Bazley's bounds for Hooke's atom

Two electrons in ℝ³ have H = ½(p₁² + p₂² + r₁² + r₂²) + V in oscillator units, with V = 3/r at distance r. In atomic units that is ω = 1/9. E is the lowest level with relative angular momentum 3 (a triplet) and an unexcited centre of mass.

Bounds are rounded outwards (lower ones down, upper ones up). Gaps come from the printed numbers.

Write the state as f(r) times the free r³ exp(−r²/4). On f, H = 6 + K + V, and means ⟨…⟩ have the weight r⁸ exp(−r²/2). Here Krᵏ = k rᵏ − k(k + 7) rᵏ⁻², so Kr² = −18 + 2r² and Kr⁴ = −44r² + 4r⁴. ⟨Krᵏ⟩ = 0 and ⟨r⟩ = μ = (128/35)√(2/π) ≈ 2.917978 give ⟨r⁻¹⟩ = (1/8)μ, ⟨r²⟩ = 9, ⟨r³⟩ = 10μ, ⟨r⁴⟩ = 99, ⟨r⁵⟩ = 120μ, ⟨r⁶⟩ = 1287, ⟨r⁷⟩ = 1680μ, ⟨r⁸⟩ = 19305 and ⟨r⁹⟩ = 26880μ.

K has eigenfunctions f₀ = 1, f₁ = 1 − (1/9)r² and f₂ = 1 − (2/9)r² + (1/99)r⁴, at 0, 2 and 4, and ⟨f₁²⟩ = ⟨1 − (2/9)r² + (1/81)r⁴⟩ = 1 − 2 + 11/9 = 2/9 and ⟨f₂²⟩ = ⟨1 − (4/9)r² + (62/891)r⁴ − (4/891)r⁶ + (1/9801)r⁸⟩ = 1 − 4 + 62/9 − 52/9 + 65/33 = 8/99. If P projects on the first n, Schwarz's inequality gives Bazley's V ≥ P(PV⁻¹P)⁻¹P. K plus this smaller operator is an n × n matrix with all other levels untouched, so its levels are lower bounds. V⁻¹ = r/3 needs
⟨f₀|r|f₀⟩ = ⟨r⟩ = μ
⟨f₀|r|f₁⟩ = ⟨r − (1/9)r³⟩ = μ − (10/9)μ = −(1/9)μ
⟨f₁|r|f₁⟩ = ⟨r − (2/9)r³ + (1/81)r⁵⟩ = μ − (20/9)μ + (40/27)μ = (7/27)μ
⟨f₀|r|f₂⟩ = ⟨r − (2/9)r³ + (1/99)r⁵⟩ = μ − (20/9)μ + (40/33)μ = −(1/99)μ
⟨f₁|r|f₂⟩ = ⟨r − (1/3)r³ + (31/891)r⁵ − (1/891)r⁷⟩ = μ − (10/3)μ + (1240/297)μ − (560/297)μ = −(13/297)μ
⟨f₂|r|f₂⟩ = ⟨r − (4/9)r³ + (62/891)r⁵ − (4/891)r⁷ + (1/9801)r⁹⟩ = μ − (40/9)μ + (2480/297)μ − (2240/297)μ + (8960/3267)μ = (347/3267)μ.
Normalized, V⁻¹ ≈ [[0.9727, −0.2293, −0.03456], [−0.2293, 1.135, −0.3177], [−0.03456, −0.3177, 1.278]], which is inverted before rounding.
n = 1 gives the level 3/(μ) ≈ 1.028 < 2, so E − 6 ≥ 1.028.
For n = 2, inverting and adding K gives [[1.0795, 0.2181], [0.2181, 2.9253]], with lowest eigenvalue 2.0024 − √(0.9229² + 0.2181²) ≈ 1.054 < 4, so E − 6 ≥ 1.054.
For n = 3, inverting and adding K gives [[1.089, 0.245, 0.090], [0.245, 3.002, 0.256], [0.090, 0.256, 4.848]], with lowest eigenvalue 1.057 < 6, so E − 6 ≥ 1.057.

From above, ⟨1/r − (1/9)r⟩ = (1/8)μ − (1/9)μ = (1/72)μ and ⟨1/r − (2/9)r + (1/81)r³⟩ = (1/8)μ − (2/9)μ + (10/81)μ = (17/648)μ give the Ritz matrix [[1.09424, 0.25792], [0.25792, 3.03345]], with lowest eigenvalue 2.063845 − √(0.969605² + 0.25792²) ≈ 1.061. Here are the bounds on E − 6, with gaps relative to V's shift of this level, about 1.06.
n | lower | upper | gap
1 | 1.028 | 1.095 | 6.3%
2 | 1.0540 | 1.0606 | 0.62%
4 | 1.05814 | 1.05887 | 0.069%
8 | 1.058686 | 1.058754 | 0.0064%
16 | 1.0587416 | 1.0587470 | 0.00051%
32 | 1.05874627 | 1.05874666 | 3.7×10⁻⁵%
Even functions miss the cusp f′(0)/f(0) = 3/8. Inner projections and Rayleigh–Ritz on 3 powers of r, odd ones included (9 ms), give 1.058746586 ≤ E − 6 ≤ 1.058746643. Altogether 7.058746586 ≤ E ≤ 7.058746643.